Delsarte–Yudin bounds for 21 particles on the sphere S¹³ with the Gaussian core exp(−3r²)

N = 21 classical particles lie on the unit sphere in ℝ¹⁴, and r is the chord between two. The energy E sums exp(−3r²) over all 210 pairs, and E₀ is its minimum.

Bounds are rounded outwards (lower ones down, upper ones up). Gaps come from the printed bounds.

With t = x·y = 1 − r²/2, a pair has f(t) = exp(6t − 6). The zonal polynomials of S¹³ are P₁ = t, P₂ = (14t² − 1)/13, P₃ = (16t³ − 3t)/13, P₄ = (96t⁴ − 32t² + 1)/65, … By the addition theorem, each structure factor S_k = 1 + (2/21) Σ_pairs P_k(t) is a sum of squares. For h = Σ c_k P_k,
E = 220.5 c₀ − 10.5 h(1) + Σ_pairs (f − h) + 10.5 Σ_(k≥1) c_k S_k,
so E₀ ≥ 220.5 c₀ − 10.5 h(1) if h ≤ f and c₁, c₂, … ≥ 0.

Where should h touch f? The uniform moments are ⟨t^j⟩ = 0, 1/14, 0, … If S₁ to S_m vanished, a particle's 20 partners would have Σ t^j = 21⟨t^j⟩ − 1 = −1, 1/2, −1, … up to j = m. Rule m, the Gauss or Radau quadrature for these sums, puts w partners at each root t of a polynomial. As f's derivatives are nonnegative, its Hermite interpolant there is an h ≤ f. Each has c_k ≥ 0, and proves E₀ ≥ 10.5 Σ w f. The last column is the rule's own 1 + Σ w P_(m+1)(t), which no real configuration can make negative. All entries are calculated from the unrounded t and w.
m | polynomial | t (w) | f(t) | lower bound | S_(m+1)
1 | 20t + 1 | −1/20 (20) | 0.001836 | 0.3856 | −0.48
2 | (t + 1)(38t + 1) | −1 (0.49), −1/38 (19.51) | 6.144×10⁻⁶, 0.002117 | 0.4337 | 0.63
At m = 3, 12t² + 26t + 1 has a root outside (−1, 1). Rule 2 has S₄ = 1.8, S₅ = 0.47, S₆ = 1.4, S₇ = 0.53, S₈ = 1.5, and nothing negative up to k = 14, so by duality those degrees add nothing.

For an explicit h of degree 2, round the nodes to −1, −0.05, −0.05 (doubled where h is tangent). Calculated unrounded and shown to 6 decimals, f's divided differences are
order 0: 0.000006, 0.001836, 0.001836
order 1: 0.001926, 0.011018
order 2: 0.00957
h = 0.000006 + 0.001926(t + 1) + 0.00957(t + 1)(t + 0.05)
= 0.002411 + 0.011975t + 0.00957t²
= 0.003095 + 0.011975 P₁ + 0.008886 P₂.
Here f − h = (t + 1)(t + 0.05)² f⁽³⁾(ξ)/6 ≥ 0, h(1) = 0.023956 and E₀ ≥ 0.430.

The best of 1000 numerical descents has, numerically, 2 kinds of site (12 + 9). Its pairs lie at t = −1 (×6), −1/8 (×36), 0 (×168), where f = 6.144×10⁻⁶, 0.001171, 0.002479. Its verified energy gives 0.4337 ≤ E₀ ≤ 0.4587. Relative to the upper bound, the gap is 16% at degree 1 and 5.5% at 2.

Of the remaining gap of 0.0250, Σ (f − h) supplies 43.0% (all shares are uncertified, and from unrounded values). Here the trial's pairs are assigned to the relaxed optimum's nearest shell in t:
r | partners, relaxed | partners, trial | share of gap
1.433 | 19.5 | 19.43 | 43.0%
2.000 | 0.49 | 0.57 | under 0.1%
The S_k supply 57.0%. Forbidding P_k at degree 2 adds the last column to the relative gap. A 0 means zero within the solvers' tolerance.
k | c_k | relaxed S_k | trial S_k | share of gap | loss
1 | 0.0133 | 0 | 0 | 0% | 94%
2 | 0.0100 | 0 | 0.13 | 57.0% | 10%

No slack term can exceed the gap, so a ground state has every r ≥ 1.05 (by interval bounds on the last f − h; the trial's least is 1.414) and S₁ ≤ 0.0250/(10.5c₁) ≤ 0.18, or |Σx| ≤ 2.0.